Is the CCSD density matrix that of any state? HPS with S–P–H at 75°, (8e, 7o)

The model geometry is Cs, with these bond lengths in Å: P–S 1.93; P–H 1.45. Angle: H–P–S 102°. From there the angle S–P–H is set to 75°. H is the Coulomb Hamiltonian of 8 electrons in the 7 natural orbitals of a ¹A′ CASSCF/cc-pVDZ solution, with 12 inner orbitals (10 a′, 2 a″) kept full. This finite model is defined by its integrals in double precision, and its lower bounds say nothing about the continuum.

Orbitals (Cs labels; main atomic weights):
1 (a′): mainly s; P 3s 74%, S 3p 13%
2 (a′): σ(P–S); P 3p 53%, S 3p 39%
3 (a′): σ(P–H); P 3p 48%, H 1s 40%
4 (a″): π(P–S); S 3p 57%, P 3p 42%
5 (a″): π*(P–S); P 3p 57%, S 3p 42%
6 (a′): σ*(P–S, P–H); P 3p 51%, H 1s 30%
7 (a′): σ*(P–S, P–H); P 3p 37%, S 3p 20%, H 1s 19%

The determinant Φ with occupations |2222000⟩ lies at −738.7972 hartree. E is H's lowest singlet eigenvalue, in millihartree (mEh) from there, and −E will be called the correlation energy. Which positivity conditions do the CCSD moments break, and does that take the CCSD energy below E?

Energy bounds are rounded outwards (lower ones down, upper ones up), and the Hartree–Fock, MP2, CCSD and CCSD(T) energies towards E. The bounds' gaps, and the percentages that follow, come from the printed numbers.

⟨H⟩ is linear in the one- and two-electron density matrices (the moments), so its minimum under conditions that every state obeys is a lower bound, here certified in interval arithmetic. The minimizing moments are called the optimum. With annihilators a, occupations n = a†a and their total N, ⟨B†B⟩ ≥ 0 for any linear combination B of monomials aa (D), a†a† (Q) or a†a (G). For aaa (T1) or a†aa (T2), the three-electron terms cancel in ⟨B†B + BB†⟩ ≥ 0. The moments are spin-invariant, and obey the sum rules ⟨X(N − 8)⟩ = ⟨XS_z⟩ = 0 for X = 1 or a†a.

Full CI (260 ¹A′ functions) gives a state Ψ with the leading weights |2222000⟩ 0.918, |2220200⟩ 0.038, |2202020⟩ 0.0079, |2121101⟩ 0.0065, |2121110⟩ 0.0043, |2112011⟩ 0.0036. Ψ proves E ≤ −74.996 and is numerically exact, so a lower bound's gap to that is its own slack. MP2, CCSD (iterated from the CISD amplitudes) and CCSD(T) are floating-point values for the same H, on the restricted Hartree–Fock solution that Φ relaxes to. Its HOMO–LUMO gap is 0.44 hartree. In mEh from Φ, it lies at −0.429, MP2 at −56.036, CCSD at −73.821 and CCSD(T) at −74.575.

The CCSD moments are symmetrized matrix elements between its left (Λ) and right states. They obey the sum rules and give its energy, but since the two states differ, squares need not be positive. Like the optima, they are uncertified. In this selection, n with no arrow counts both spins, and S is an orbital's spin.
rounded mean of | Ψ | CCSD | DQG+T1+T2 | DQG
n₁ | 1.989 | 1.990 | 1.989 | 1.980
n₂ | 1.973 | 1.974 | 1.972 | 1.967
n₃ | 1.966 | 1.966 | 1.965 | 1.958
n₄ | 1.904 | 1.908 | 1.903 | 1.891
n₅ | 0.102 | 0.097 | 0.102 | 0.125
n₆ | 0.041 | 0.039 | 0.042 | 0.047
n₇ | 0.026 | 0.025 | 0.027 | 0.032
a†₅↑a†₅↓a₄↓a₄↑ | −0.191 | −0.189 | −0.191 | −0.203
a†₆↑a†₆↓a₃↓a₃↑ | −0.091 | −0.091 | −0.091 | −0.096
a†₇↑a†₇↓a₂↓a₂↑ | −0.045 | −0.044 | −0.045 | −0.057
S₄·S₅ | −0.010 | −0.009 | −0.009 | −0.006
S₂·S₇ | −0.006 | −0.006 | −0.006 | −0.007

An eigenvalue is the least value of a condition's mean square over B with coefficients of norm 1. For the CCSD moments:
condition | eigenvalue | its operator B
D | −0.00011 | 0.57 a₇↓a₇↑ − 0.43 a₇↓a₆↑ + 0.43 a₇↑a₆↓ + 0.41 a₆↓a₆↑ − 0.37 a₅↓a₅↑ + …
Q | −0.00015 | 0.74 a†₄↑a†₄↓ − 0.51 a†₂↑a†₂↓ − 0.27 a†₃↑a†₃↓ − 0.17 a†₂↑a†₃↓ + 0.17 a†₂↓a†₃↑ + …
G | −0.00015 | 0.63 a†₄↑a₅↓ + 0.60 a†₃↑a₆↓ − 0.34 a†₂↑a₇↓ + 0.25 a†₂↑a₆↓ − 0.19 a†₁↑a₇↓ + …
T1 | −0.00005 | 0.55 a₅↓a₅↑a₁↑ − 0.39 a₆↓a₆↑a₁↑ − 0.38 a₇↓a₇↑a₂↑ + 0.33 a₇↓a₆↑a₃↑ − 0.27 a₇↓a₇↑a₁↑ + …
T2 | −0.00039 | 0.50 n₅↑a₄↑ + 0.45 n₅↓a₄↑ − 0.28 a†₄↓a₅↓a₅↑ − 0.27 n₄↓a₄↑ + 0.20 a†₇↑a₅↑a₂↑ + …

CCSD violates D, for example on orbitals 2 [σ(P–S)], 3 [σ(P–H)], 4 [π(P–S)], 5 [π*(P–S)] and 6 [σ*(P–S, P–H)]. Take B₁ = a₄↑a₂↑, B₂ = a₄↑a₃↑ and B₃ = a₆↑a₅↑.
rounded mean of | Ψ | CCSD
B₁†B₁ = n₂↑n₄↑ | 0.941145 | 0.942998
B₂†B₂ = n₃↑n₄↑ | 0.935894 | 0.937161
B₃†B₃ = n₅↑n₆↑ | 0.002289 | 0.000935
B₁†B₂ = n₄↑a†₂↑a₃↑ | 0.000831 | 0.000954
B₁†B₃ = a†₂↑a†₄↑a₆↑a₅↑ | −0.027817 | −0.026318
B₂†B₃ = a†₃↑a†₄↑a₆↑a₅↑ | −0.015962 | −0.014289
For B = 2B₁ + B₂ + 66B₃, the last column gives ⟨B†B⟩ = 4×0.942998 + 0.937161 + 4356×0.000935 + 4×0.000954 − 264×0.026318 − 132×0.014289 = −0.048271, against 5.224010 in Ψ.

CCSD violates Q, for example on orbitals 2 [σ(P–S)], 4 [π(P–S)] and 5 [π*(P–S)]. Take B₁ = a†₅↑a†₅↓, B₂ = a†₄↑a†₄↓ and B₃ = a†₂↑a†₂↓.
rounded mean of | Ψ | CCSD
B₁†B₁ = (1−n₅↑)(1−n₅↓) = 1 − n₅↑ − n₅↓ + n₅↑n₅↓ | 0.94060 | 0.94320
B₂†B₂ = (1−n₄↑)(1−n₄↓) = 1 − n₄↑ − n₄↓ + n₄↑n₄↓ | 0.03965 | 0.03802
B₃†B₃ = (1−n₂↑)(1−n₂↓) = 1 − n₂↑ − n₂↓ + n₂↑n₂↓ | 0.00535 | 0.00489
B₁†B₂ = a₅↓a₅↑a†₄↑a†₄↓ = a†₄↑a†₄↓a₅↓a₅↑ | −0.19113 | −0.18898
B₁†B₃ = a₅↓a₅↑a†₂↑a†₂↓ = a†₂↑a†₂↓a₅↓a₅↑ | −0.02025 | −0.01969
B₂†B₃ = a₄↓a₄↑a†₂↑a†₂↓ = a†₂↑a†₂↓a₄↓a₄↑ | 0.00505 | 0.00504
For B = B₁ + 5B₂ − B₃, the last column gives ⟨B†B⟩ = 0.94320 + 25×0.03802 + 0.00489 − 10×0.18898 + 2×0.01969 − 10×0.00504 = −0.00223, against 0.01590 in Ψ.

The lower bounds L are:
conditions | L | gap over −E | seconds
DQ | −277.529 | 270% | 0.08
DQG | −83.926 | 12% | 0.09
DQG+T1 | −78.466 | 4.6% | 0.2
DQG+T1+T2 | −75.283 | 0.38% | 1.3
Each comes with an identity ⟨H⟩ − L = a sum of squares, which holds for any moments that obey the sum rules. Split by condition, the certificates found give, in mEh:
certificate | moments | D | Q | G | T1 | T2 | rounding | ⟨H⟩ − L
DQ | Ψ | 72.395 | 130.136 | – | – | – | 0.002 | 202.533
DQ | CCSD | 71.461 | 132.247 | – | – | – | 0.000 | 203.708
DQG | Ψ | 0.354 | 2.572 | 6.003 | – | – | 0.001 | 8.930
DQG | CCSD | 0.326 | 2.665 | 7.114 | – | – | 0.000 | 10.105
DQG+T1 | Ψ | 0.040 | 0.395 | 1.373 | 1.661 | – | 0.001 | 3.470
DQG+T1 | CCSD | 0.058 | 0.411 | 2.712 | 1.464 | – | 0.000 | 4.645
DQG+T1+T2 | Ψ | 0.000 | 0.005 | 0.093 | 0.000 | 0.188 | 0.001 | 0.287
DQG+T1+T2 | CCSD | 0.000 | 0.025 | 0.349 | 0.000 | 1.089 | −0.001 | 1.462

CCSD is at least 1.175 mEh above E (about 1.6% of −E), although no state has its moments. CCSD(T) is at least 0.421 mEh above E (about 0.56% of −E). MP2 is at least 18.960 mEh above E (about 25% of −E).